An image state above a polarizable sheet in a pressing field

A sheet with screening length r₀ = 50 gives v = 0.25/z − 0.25∫₀^∞ e^(−t) dt/(z + 25t). In atomic units H = −½ d²/dz² + V on the continuum z > 0, with a hard wall at 0 and V = −v + 0.0001z. Enclose E, the lowest level.

Bounds are rounded outwards (lower ones down, upper ones up), and coefficients so as to raise the parabola. Gaps and percentages come from the printed numbers.

Near 0, v ≈ 0.25/z − 0.01 ln(14.04/z), and far out v ≈ 6.25/z² − 312.5/z³. Since V ≥ −0.25/z, the Coulomb level with no nodes, n = 1, gives E ≥ −0.25²/(2·1²) = −1/32. V is concave in z², so it lies below the parabola −0.02079 + 0.0000752z² that touches at z = 11. Its frequency is ω = √0.0001504, so E ≤ −0.02079 + 1.5ω ≤ −0.00239.

The positive function ψ = z (z + 3.1)^(−0.1302) exp(−0.208z) has
  Hψ/ψ = V − 0.021632 + 0.25/z − 0.0690816/(z + 3.1) − 0.07357602/(z + 3.1)².
Interval arithmetic shows that this exceeds −0.016 everywhere, so by Barta's theorem E does too.
Some values, each from the unrounded v:
z | z·v | V | parabola | Hψ/ψ
0.2 | 0.241 | −1.21 | −0.0208 | −0.00637
0.7 | 0.228 | −0.326 | −0.0208 | −0.0137
2 | 0.206 | −0.103 | −0.0205 | −0.0158
3 | 0.194 | −0.0643 | −0.0201 | −0.0159
5 | 0.175 | −0.0346 | −0.0189 | −0.0158
7 | 0.161 | −0.0223 | −0.0171 | −0.0158
10 | 0.145 | −0.0135 | −0.0133 | −0.0159
20 | 0.112 | −0.00359 | 0.00929 | −0.0158
30 | 0.0922 | −7.40e-5 | 0.0469 | −0.0155

Temple's E ≥ ⟨H⟩ − variance/(ρ − ⟨H⟩) needs a floor ρ under all but one level. Counting nodes in a staircase below V gives ρ = 0.0012. The trial φ = z exp(−0.25z) has Hφ = z (−0.03125)exp(−0.25z) + (V + 0.25/z)φ, so ⟨H⟩ ≈ 0.03125 − 0.04731 + 0.00060 = −0.01546, the first term being kinetic, with variance 1.79e-5. Subtracting 1.79e-5/0.0167 gives E ≥ −0.0166.

Lehmann's and Ritz's bounds from z (1 + (α − 0.25)z)exp(−αz), with a geometric sequence of α chosen afresh in each row. The moments (uncertified) are Ritz's, and the variance is that of the mixture with the highest Temple bound. Gaps are relative to the last ⟨v⟩.
functions | first α | ratio | ⟨z⟩ | ⟨v⟩ | variance | lower | upper | gap/⟨v⟩ | seconds, given the α
1 | 0.25 | – | 6.00 | 0.0473 | 1.8e-5 | −0.0166 | −0.0154 | 0.029 | 0.01
2 | 0.24 | 1.5 | 6.71 | 0.0415 | 7.2e-7 | −0.015847 | −0.015807 | 9.7e-4 | 0.02
3 | 0.17 | 1.5 | 6.82 | 0.0414 | 3.7e-7 | −0.015841 | −0.015819 | 5.3e-4 | 0.02
5 | 0.2 | 1.3 | 6.82 | 0.0413 | 7.2e-8 | −0.0158245 | −0.0158212 | 8.0e-5 | 0.03
8 | 0.2 | 1.3 | 6.82 | 0.0413 | 1.0e-8 | −0.01582148 | −0.01582125 | 5.6e-6 | 0.03
12 | 0.2 | 1.3 | 6.82 | 0.0413 | 1.1e-9 | −0.015821265 | −0.015821254 | 2.7e-7 | 0.05

So −0.015821265 ≤ E ≤ −0.015821254. Half of the variance comes from z < 2.1 with one function, and from z < 27 with 12. Relative to ⟨v⟩, the earlier lower bounds fall short of the best upper one by 37% (Coulomb) and 0.43% (Barta).

Some low levels:
level | parabola | lower | upper
1 | −0.00239 | −0.015822 | −0.015821
2 | 0.005847 | 0.001418 | 0.001419
3 | 0.009159 | 0.005792 | 0.005794
4 | 0.011757 | 0.008720 | 0.008721